Seven quantum particles joined as a network of 11 bonds: bounds from springs

Seven distinguishable particles of mass 1 move in the three-dimensional continuum at zero total momentum. They are bonded along 12, 15, 23, 26, 34, 35, 36, 46, 47, 56, 67, and H = Σpᵢ²/2mᵢ + Σ_bonds v(r), with ħ = 1. Bound the ground-state energy E for v = ln r and v = r^(3/2).

Bounds are rounded outwards (lower ones down, upper ones up), and the constants in their formulas in the safe direction. Percentages come from the printed numbers.

If the kinetic energy is at least Σap², with each p conjugate to its bond, then E is at least the sum of the lowest levels e(a) of ap² + v. The naive split divides each particle's 1/2m equally among its bonds. Any springs kr²/2 on the bonds give a split that wastes nothing: if their ground state has ⟨r²⟩ = (3/2)D on a bond, then a = kD²/2 and p = Σₗ⟨rₗ·r⟩pₗ/⟨r²⟩ (optimized Hall–Post). In the tables D, a and e are rounded down in turn, and sums count each bond of a row. For k = 1 the normal modes' z = ω² solve (z − 3)(z² − 8z + 14)(z³ − 11z² + 34z − 26) = 0, and are 1.14, 2.59, 3, 3.68, 5.41, 6.18, so Σω = ΣD ≈ 11.14.
bonds | naive a | D | a
12, 15 | 1/4 + 1/6 = 5/12 | 1.130405 | 0.638907
23, 35 | 1/6 + 1/8 = 7/24 | 0.989521 | 0.489575
26, 56 | 1/6 + 1/10 = 4/15 | 0.970230 | 0.470673
34 | 1/8 + 1/6 = 7/24 | 1.002440 | 0.502442
36 | 1/8 + 1/10 = 9/40 | 0.867876 | 0.376604
46 | 1/6 + 1/10 = 4/15 | 0.937248 | 0.439216
47 | 1/6 + 1/4 = 5/12 | 1.097424 | 0.602169
67 | 1/10 + 1/4 = 7/20 | 1.054661 | 0.556154

For v = ln r, scaling gives e(a) ≥ 1.04433 + (ln a)/2. The best springs obey k ∝ 1/D, solved by iteration (0.06 s) and rounded.
bond | naive e | e at k = 1 | tuned k | D | a | e
12 (×2) | 0.6065 | 0.8203 | 0.68 | 1.34068 | 0.61112 | 0.7980
23 (×2) | 0.4282 | 0.6872 | 0.85 | 1.07687 | 0.49285 | 0.6905
26 (×2) | 0.3834 | 0.6675 | 0.86 | 1.05490 | 0.47851 | 0.6757
34 | 0.4282 | 0.7001 | 0.84 | 1.08332 | 0.49290 | 0.6906
36 | 0.2985 | 0.5560 | 1 | 0.91147 | 0.41538 | 0.6050
46 | 0.3834 | 0.6329 | 0.9 | 1.01323 | 0.46198 | 0.6582
47 | 0.6065 | 0.7907 | 0.72 | 1.26193 | 0.57328 | 0.7661
67 | 0.5194 | 0.7509 | 0.76 | 1.19753 | 0.54494 | 0.7407
Summing over bonds gives E ≥ 5.0722 (naive), 7.7806 (k = 1) and 7.7890 (tuned k). Parabolas α + 0.536 kr²/2 that touch v lie above it, so envelope theory gives Σα + (3/2)Σω ≤ −0.9297 + 15.0309 × √0.536, and E ≤ 10.0748. A Gaussian with variances sD has ⟨H⟩ ≤ 3.7578/s + 5.5 ln s + 4.6404, so E ≤ 8.0454 at s = 0.683. Write it as exp(−ρ²/4s). Any function of this hyperradius ρ sees at most −0.83507∇² + 11 ln ρ − 10.945 in 18 dimensions, the operator that reproduces those terms, so E ≤ 7.9952.
Thus 7.7890 ≤ E ≤ 7.9952. Relative to ⟨T⟩ = 5.5, the three splits fall short by 53%, 3.9% and 3.7%, and the envelope misses by 38%. Tuning the springs closes 4% of the gap left at k = 1.

For v = r^(3/2), scaling gives e(a) ≥ 2.70809 a^(3/7). The best springs obey k ∝ 1/D^(1/4), solved by iteration (0.05 s) and rounded.
bond | naive e | e at k = 1 | tuned k | D | a | e
12 (×2) | 1.860 | 2.235008 | 0.93 | 1.167440 | 0.633756 | 2.227268
23 (×2) | 1.597 | 1.994015 | 0.97 | 1.005910 | 0.490749 | 1.996063
26 (×2) | 1.536 | 1.960649 | 0.97 | 0.986389 | 0.471887 | 1.962815
34 | 1.597 | 2.016308 | 0.96 | 1.019470 | 0.498873 | 2.010158
36 | 1.428 | 1.781966 | 1 | 0.876729 | 0.384326 | 1.797534
46 | 1.536 | 1.903378 | 0.98 | 0.952113 | 0.444194 | 1.912594
47 | 1.860 | 2.178997 | 0.94 | 1.127045 | 0.597008 | 2.170973
67 | 1.726 | 2.106012 | 0.95 | 1.080174 | 0.554218 | 2.102867
Summing over bonds gives E ≥ 18.133 (naive), 22.366005 (k = 1) and 22.366418 (tuned k). Parabolas α + 1.47 kr²/2 that touch v lie above it, so envelope theory gives Σα + (3/2)Σω ≤ 3.303 + 16.366 × √1.47, and E ≤ 23.146. A Gaussian with variances sD has ⟨H⟩ ≤ 4.09147/s + 24.2371 s^(3/4), so E ≤ 22.385 at s = 0.426. Functions of its hyperradius see at most −0.909216∇² + 2.80225 ρ^(3/2) in 18 dimensions, so E ≤ 22.381.
Thus 22.366418 ≤ E ≤ 22.381. Relative to the best upper bound, the three splits fall short by 19%, 0.067% and 0.065%, and the envelope misses by 3.4%. Tuning the springs closes 3% of the gap left at k = 1.